Anticommuting sets for a compass model on an infinite decorated chain of three sites per cell

Each site has a spin ½ with Pauli matrices X, Y, Z, and a string is a product of these. H is the sum of h over all shifts of the site numbers by multiples of 3. Enclose the ground-state energy per cell, e₀, for
  (a) h = Y₁Y₂ + 3Z₁Z₃ + X₂X₄ + 3X₃X₅
  (b) h = Y₁Y₂ + X₁X₃ + Z₂Z₄ + X₃X₅
  (c) h = −2Y₁Y₂ − 2X₁X₃ − 2Z₂Z₄ − X₃X₅
  (d) h = −2Y₁Y₂ − X₁X₃ − 4Z₂Z₄ − 2X₃X₅

Bounds are rounded outwards (lower ones down, upper ones up). Percentages come from the rounded numbers as printed.

(a) Giving each term its own lowest eigenvalue, e₀ ≥ −8. After averaging the state over shifts, a string and its shifts have the same mean. These terms anticommute:
  Y₁Y₂ with Z₁Z₃, X₂X₄
  Z₁Z₃ with X₃X₅
  X₂X₄ with Y₄Y₅, Z₄Z₆
  X₃X₅ with Y₄Y₅
A sum Σ aP of mutually anticommuting strings squares to Σ a², so it is at least −√(Σ a²). Splitting the terms into such groups,
  Y₁Y₂ + X₂X₄ ≥ −√(1 + 1) = −√2
  3Z₁Z₃ + 3X₃X₅ ≥ −√(9 + 9) = −3√2
and e₀ ≥ −4√2 ≥ −5.6569.

Putting a = ⟨P⟩ gives Σ⟨P⟩² ≤ 1 on any such set. These inequalities can be added with weights, even where the sets overlap. The weighted sets
  2 × {Z₁Z₃, X₃X₅}
  1 × {X₂X₄, Y₄Y₅, Z₄Z₆}
add up to ⟨Y₁Y₂⟩² + 3⟨Z₁Z₃⟩² + ⟨X₂X₄⟩² + 2⟨X₃X₅⟩² ≤ 3. By Cauchy–Schwarz, with each squared coupling divided by its coefficient in that sum,
  ⟨h⟩² ≤ 3·(1 + 9/3 + 1 + 9/2) = 57/2,
so e₀ ≥ −√114/2 ≥ −5.3386.

For an upper bound, take the state (unnormalized, with Z = 1 on ↑), repeated every three sites:
  |↑↑↑⟩ + |↑↑↓⟩ − 2|↑↓↑⟩ − 2|↑↓↓⟩ − 2|↓↑↑⟩ − 2|↓↑↓⟩ + |↓↓↑⟩ + |↓↓↓⟩ on sites 1, 3 and 5, with ⟨X₁⟩ = ⟨X₃X₅⟩ = −4/5, ⟨Y₁⟩ = ⟨Y₅⟩ = 0, ⟨X₅⟩ = 1, ⟨Z₁Z₃⟩ = −3/5
A term's mean is the product of its parts' means in the blocks. This gives ⟨h⟩ = 3·(−3/5) − 4/5 + 3·(−4/5) = −5.

Hence −5.3386 ≤ e₀ ≤ −5, a gap of 6.8% of the trial energy's depth below the spectrum's mean (at 0). A ring of 12 sites gives −5.114 (uncertified).

(b) Term by term, e₀ ≥ −4. These terms anticommute:
  Y₁Y₂ with X₁X₃, Z₂Z₄
  Z₂Z₄ with Y₄Y₅, X₄X₆
  X₃X₅ with Y₄Y₅, Z₅Z₇
Grouping the terms,
  X₃X₅ + Y₄Y₅ + Z₅Z₇ ≥ −√(1 + 1 + 1) = −√3
  X₁X₃ ≥ −1
and e₀ ≥ −1 − √3 ≥ −2.7321.

The weighted sets
  1 × {Z₂Z₄, Y₄Y₅, X₄X₆}
  1 × {X₃X₅, Y₄Y₅, Z₅Z₇}
add up to 2⟨Y₁Y₂⟩² + ⟨X₁X₃⟩² + 2⟨Z₂Z₄⟩² + ⟨X₃X₅⟩² ≤ 2. By Cauchy–Schwarz,
  ⟨h⟩² ≤ 2·(1/2 + 1 + 1/2 + 1) = 6,
so e₀ ≥ −√6 ≥ −2.4495.

For an upper bound, take these blocks side by side, repeated every three sites:
  4|↑↑⟩ − 2|↑↓⟩ − 3|↓↑⟩ + 4|↓↓⟩ on sites 1 and 2, with ⟨X₁⟩ = ⟨X₂⟩ = −8/9, ⟨Z₁⟩ = −1/9, ⟨Z₂⟩ = 1/9, ⟨Y₁Y₂⟩ = −4/9
  |↑⟩ + |↓⟩ on site 3, with ⟨X₃⟩ = 1
This gives ⟨h⟩ = −4/9 − 8/9 + (1/9)·(−1/9) − 8/9 = −181/81 ≤ −2.2345.

Hence −2.4495 ≤ e₀ ≤ −2.2345, a gap of 9.6% of the trial energy's depth below the spectrum's mean (at 0). A ring of 12 sites gives −2.432.

(c) Term by term, e₀ ≥ −7. Grouping the terms,
  −2Z₂Z₄ − 2Y₄Y₅ − 2X₄X₆ ≥ −√(4 + 4 + 4) = −2√3
  −X₃X₅ ≥ −1
and e₀ ≥ −1 − 2√3 ≥ −4.4642.

The weighted sets
  2 × {Z₂Z₄, Y₄Y₅, X₄X₆}
  1 × {X₃X₅, Y₄Y₅, Z₅Z₇}
add up to 3⟨Y₁Y₂⟩² + 2⟨X₁X₃⟩² + 3⟨Z₂Z₄⟩² + ⟨X₃X₅⟩² ≤ 3. By Cauchy–Schwarz,
  ⟨h⟩² ≤ 3·(4/3 + 4/2 + 4/3 + 1) = 17,
so e₀ ≥ −√17 ≥ −4.1232.

For an upper bound, take these blocks side by side, repeated every three sites:
  5|↑↓⟩ + 4|↓↑⟩ + 7|↓↓⟩ on sites 1 and 2, with ⟨X₁⟩ = 7/9, ⟨Z₁⟩ = −4/9, ⟨X₂⟩ = 28/45, ⟨Z₂⟩ = −29/45, ⟨Y₁Y₂⟩ = 4/9
  |↑⟩ + |↓⟩ on site 3, with ⟨X₃⟩ = 1
This gives ⟨h⟩ = −2·(4/9) − 2·(7/9) − 2·(−29/45)·(−4/9) − 28/45 = −1474/405 ≤ −3.6395.

Hence −4.1232 ≤ e₀ ≤ −3.6395, a gap of 13% of the trial energy's depth below the spectrum's mean (at 0). A ring of 12 sites gives −4.064.

(d) Term by term, e₀ ≥ −9. Grouping the terms,
  −2X₃X₅ − 2Y₄Y₅ − 4Z₅Z₇ ≥ −√(4 + 4 + 16) = −2√6
  −X₁X₃ ≥ −1
and e₀ ≥ −1 − 2√6 ≥ −5.8990.

The weighted sets
  1 × {Z₂Z₄, Y₄Y₅, X₄X₆}
  2 × {X₃X₅, Y₄Y₅, Z₅Z₇}
add up to 3⟨Y₁Y₂⟩² + ⟨X₁X₃⟩² + 3⟨Z₂Z₄⟩² + 2⟨X₃X₅⟩² ≤ 3. By Cauchy–Schwarz,
  ⟨h⟩² ≤ 3·(4/3 + 1 + 16/3 + 4/2) = 29,
so e₀ ≥ −√29 ≥ −5.3852.

For an upper bound, take the state, repeated every three sites:
  3|↑↑↑⟩ − |↑↑↓⟩ − |↑↓↑⟩ + 3|↑↓↓⟩ − 3|↓↑↑⟩ + |↓↑↓⟩ + |↓↓↑⟩ − 3|↓↓↓⟩ on sites 3, 5 and 7, with ⟨X₃⟩ = −1, ⟨Y₅⟩ = ⟨Y₇⟩ = 0, ⟨X₇⟩ = −3/5, ⟨X₃X₅⟩ = 3/5, ⟨Z₅Z₇⟩ = 4/5
This gives ⟨h⟩ = −(−3/5)·(−1) − 4·(4/5) − 2·(3/5) = −5.

Hence −5.3852 ≤ e₀ ≤ −5, a gap of 7.7% of the trial energy's depth below the spectrum's mean (at 0). A ring of 12 sites gives −5.277.